Weighted Anderson clusters for a spin-(½, ½, 3/2, ½, 1) Heisenberg strip with five sites, one triangle and three pentagons per cell

Each cell n ∈ ℤ has spins aₙ, bₙ, cₙ, dₙ and fₙ of lengths ½, ½, 3/2, ½ and 1 (ħ = 1), and

H = Σₙ [aₙ·bₙ + aₙ·cₙ + aₙ·dₙ + bₙ·cₙ + bₙ·fₙ + fₙ·bₙ₊₁ + cₙ·aₙ₊₁ + dₙ·bₙ₊₁].

Bound the ground-state energy per cell, e, by sharing each coupling among its copies in a finite cluster, equally and then optimally.

Gaps come from the printed, rounded bounds.

If the translates of K add up to H, then e is at least K's lowest level. All bounds are verified and rounded outwards. On the consecutive sites a₁, b₁, c₁, d₁, f₁, a₂, b₂ (written a₁…b₂), equal shares give

K = (1/2) (a₁·b₁ + a₂·b₂) + a₁·c₁ + a₁·d₁ + b₁·c₁ + b₁·f₁ + f₁·b₂ + c₁·a₂ + d₁·b₂.

The lowest sectors of K begin at −4.603 for total spin 0 (10 multiplets), −5.3951 for 1 (24), −4.057 for 2 (25) and −2.066 for 3 (16). So e ≥ −5.396.

The lowest multiplet has ⟨a₁·b₁⟩ = 0.21 and ⟨a₂·b₂⟩ = 0.09. To first order, moving part of a positive coupling to a copy with a higher mean raises the level. Optimizing and rounding gives

K = 1.5 a₁·b₁ − 0.5 a₂·b₂ + a₁·c₁ + a₁·d₁ + b₁·c₁ + b₁·f₁ + f₁·b₂ + c₁·a₂ + d₁·b₂.

The lowest sectors of K begin at −4.539 for total spin 0, −5.3332 for 1, −4.046 for 2 and −2.163 for 3. So e ≥ −5.334. This cluster's −5.333 in the table below uses the shares before rounding.

Matrix-product states of bond dimension χ give e ≤ −4.042 (χ = 2), −4.412 (χ = 4), −4.446 (χ = 8) and −4.448 (χ = 16 to 48). For 10 of the 15 clusters tried, picked by their results, the table has the lower bound with equal shares, that level's total spin, and the bound with optimized shares. A gap is the distance to −4.448 as a fraction of |e| ≈ 4.448.

cluster | spins | states | equal shares | total spin | gap | optimized | gap | time
a₁…b₂ | 7 | 384 | −5.396 | 1 | 21% | −5.333 | 20% | 0.05 s
d₁…a₃ | 8 | 1152 | −4.925 | 3 | 11% | −4.925 | 11% | 0.02 s
f₁…b₃ | 8 | 1152 | −5.204 | 2 | 17% | −5.148 | 16% | 0.09 s
a₁…c₂ | 8 | 1536 | −5.026 | 5/2 | 13% | −5.021 | 13% | 0.1 s
b₁…d₂ | 8 | 1536 | −4.843 | 7/2 | 8.9% | −4.836 | 8.7% | 0.07 s
c₁…f₂ | 8 | 2304 | −4.548 | 5 | 2.2% | −4.548 | 2.2% | 0.03 s
a₁…d₂ | 9 | 3072 | −4.915 | 3 | 10% | −4.814 | 8.2% | 0.2 s
c₁…a₃ | 9 | 4608 | −4.623 | 9/2 | 3.9% | −4.541 | 2.1% | 0.1 s
a₁…f₂ | 10 | 9216 | −4.724 | 4 | 6.2% | −4.532 | 1.9% | 0.3 s
a₁…a₃ | 11 | 18432 | −4.777 | 7/2 | 7.4% | −4.525 | 1.7% | 1 s

So −4.525 ≤ e ≤ −4.448. The lower bound comes from the row a₁…a₃, by a separate certificate that is not printed. The cluster f₁…b₃, which cuts b₁·f₁, c₁·a₂, d₁·b₂ on the left and a₃·c₃, a₃·d₃, b₃·c₃, b₃·f₃ on the right, leaves an optimized gap of 0.700, which is 7.0 times the 0.100 of c₁…f₂, which cuts a₁·c₁, a₁·d₁, b₁·c₁, b₁·f₁ on the left and f₂·b₃, c₂·a₃, d₂·b₃ on the right. On a₁…d₂ optimizing gains 0.101. With the rest kept equal, reweighting aₙ·bₙ alone recovers 1% of the unrounded gain; aₙ·cₙ alone, 45%; aₙ·dₙ alone, 5%; bₙ·cₙ alone, 2% (separate gains need not add up).

On a₁…a₃, the rounded shares below, listed from left to right, prove e ≥ −4.526. This cluster's −4.525 in the table above uses the shares before rounding. At the optimum, some state of the lowest level gives all copies of a term one mean. The means are uncertified.

term | copies' means at equal shares | new shares | common mean at the optimum | trial state
aₙ·bₙ | 0.21, 0.16 | 0.23, 0.77 | 0.166 | 0.180
aₙ·cₙ | −1.11, −0.90 | 0.08, 0.92 | −0.912 | −0.912
aₙ·dₙ | −0.35, −0.34 | 0.12, 0.88 | −0.329 | −0.323
bₙ·cₙ | −0.98, −0.70 | 0.08, 0.92 | −0.864 | −0.871
bₙ·fₙ | −0.70, −0.53 | 0.09, 0.91 | −0.629 | −0.628
fₙ·bₙ₊₁ | −0.73 | 1 | −0.650 | −0.628
cₙ·aₙ₊₁ | −0.92, −1.22 | 0.9, 0.1 | −0.987 | −0.959
dₙ·bₙ₊₁ | −0.35 | 1 | −0.320 | −0.306

With coupling J on dₙ·bₙ₊₁, the cluster a₁…b₂ has these rounded best shares. The upper bounds use χ ≤ 16.

J | equal-share bound | shares of aₙ·bₙ | e ≥ | e ≤
0.25 | −5.198 | 1.25, −0.25 | −5.146 | −4.255
0.5 | −5.244 | 1.5, −0.5 | −5.192 | −4.311
1.5 | −5.618 | 1.75, −0.75 | −5.538 | −4.617
2 | −5.891 | 1.75, −0.75 | −5.793 | −4.816